The Neumann gap of a polyomino of 18 squares

· A · · · ·
B C D E F G
H I J K L M
N O P · · ·
Q R · · · ·

With ∂ψ/∂n = 0 on the boundary of these 18 unit squares, the continuum −∇² has λ₁ = 0. Bound λ₂. Refine the bounds with high-order elements.

Bounds are rounded outwards (lower ones down, upper ones up). Widths come from the printed bounds.

Let m be the mean of ψ on a square. Over adjacent pairs, Σ(m − m′)² ≤ ∫|∇ψ|², and the variance within the squares is at most ∫|∇ψ|²/π². Adding the variances between and within them gives 1/λ₂ ≤ 1/a + 1/π², where a is the gap of the squares' graph Laplacian.

Dropping BH, CI, EK, FL, GM, NO, OP and QR leaves a tree. Join every pair of squares by its path. By Cauchy–Schwarz, 18/a is at most the largest total length of the paths through one link.

link | smaller side | sizes | each side's summed distances to it | total length
DJ | ABCDEFG | 7, 11 | 11, 22 | 7×11 + 11×11 + 7×22 = 352
IJ | HINOQR | 6, 12 | 9, 25 | 6×12 + 12×9 + 6×25 = 330
HI | HNQ | 3, 15 | 3, 40 | 3×15 + 15×3 + 3×40 = 210
DE | EFG | 3, 15 | 3, 38 | 3×15 + 15×3 + 3×38 = 204
CD | ABC | 3, 15 | 2, 39 | 3×15 + 15×2 + 3×39 = 192
JK | KLM | 3, 15 | 3, 34 | 3×15 + 15×3 + 3×34 = 192
HN | NQ | 2, 16 | 1, 55 | 2×16 + 16×1 + 2×55 = 158
EF | FG | 2, 16 | 1, 53 | 2×16 + 16×1 + 2×53 = 154
KL | LM | 2, 16 | 1, 49 | 2×16 + 16×1 + 2×49 = 146
IO | OR | 2, 16 | 1, 43 | 2×16 + 16×1 + 2×43 = 134
NQ | Q | 1, 17 | 0, 71 | 17 + 71 = 88
FG | G | 1, 17 | 0, 69 | 17 + 69 = 86
LM | M | 1, 17 | 0, 65 | 17 + 65 = 82
OR | R | 1, 17 | 0, 59 | 17 + 59 = 76
AC | A | 1, 17 | 0, 55 | 17 + 55 = 72
BC | B | 1, 17 | 0, 55 | 17 + 55 = 72
JP | P | 1, 17 | 0, 39 | 17 + 39 = 56

So a ≥ 9/176 and λ₂ ≥ 0.0508. The full Laplacian has the diagonal (1, 2, 4, 3, 3, 3, 2, 3, 4, 4, 3, 3, 2, 3, 4, 2, 2, 2). With 0.194 taken off it, the pivots are 0.806, 1.81, 2.01, 2.31, 2.37, 2.38, 1.39, 2.06, 2.30, 2.46, 1.57, 1.15, −0.767, 2.19, 2.72, 1.32, 1.20, 0.013. Only M's is negative, so a > 0.194 and λ₂ ≥ 0.190. From above, try a bilinear ψ with these corner values:

  ·  −7  −7   ·   ·   ·   ·
−10  −8  −5   5  14  21  24
−11  −9  −4   4  14  21  24
−13 −11  −7   0  14  21  24
−14 −13 −10  −6   ·   ·   ·
−15 −14 −14   ·   ·   ·   ·

Summed from A to R, ∫|∇ψ|² = (24 + 30 + 100 + 490 + 544 + 294 + 54 + 48 + 160 + 412 + 904 + 294 + 54 + 28 + 112 + 312 + 12 + 60)/6 = 1966/3, ∫ψ² = (1650 + 3264 + 1570 + 244 + 3352 + 11172 + 18252 + 4380 + 2242 + 316 + 2752 + 11172 + 18252 + 5866 + 3838 + 1344 + 7062 + 5880)/36 = 25652/9 and ∫ψ = −3/2. Without its mean, ψ gives λ₂ ≤ 0.230. On triangles of diameter h, Crouzeix–Raviart elements with Liu's correction, and conforming linear ones, give these lower and upper bounds:

h | edges | lower | upper | width/upper | time
1 | 119 | 0.203 | 0.229 | 11% | 10 ms
1/2 | 454 | 0.2102 | 0.2198 | 4.4% | 20 ms
1/4 | 1772 | 0.2129 | 0.2166 | 1.7% | 40 ms
1/8 | 7000 | 0.2139 | 0.2154 | 0.70% | 0.3 s (also bounding λ₃ to λ₆)

The finest mesh also proves λ₃ ≥ ρ = 0.567. For a normalized trial state u of energy Λ < ρ and a field σ with div σ = −Λu and σ·n = 0 on the walls, let η² = ∫|σ − ∇u|². Lehmann–Goerisch gives 1/λ₂ ≤ 1/Λ + ρη²/(Λ²(ρ − Λ)).

degree | triangles | η² | lower | upper Λ | width/upper | time
2 | 72 | 0.0026 | 0.2123 | 0.2165 | 1.9% | 20 ms
3 | 168, graded | 3.5×10⁻⁵ | 0.214617 | 0.2146742 | 0.027% | 40 ms
4 | 264, graded | 9.8×10⁻⁷ | 0.2146480 | 0.21464964 | 0.00076% | 80 ms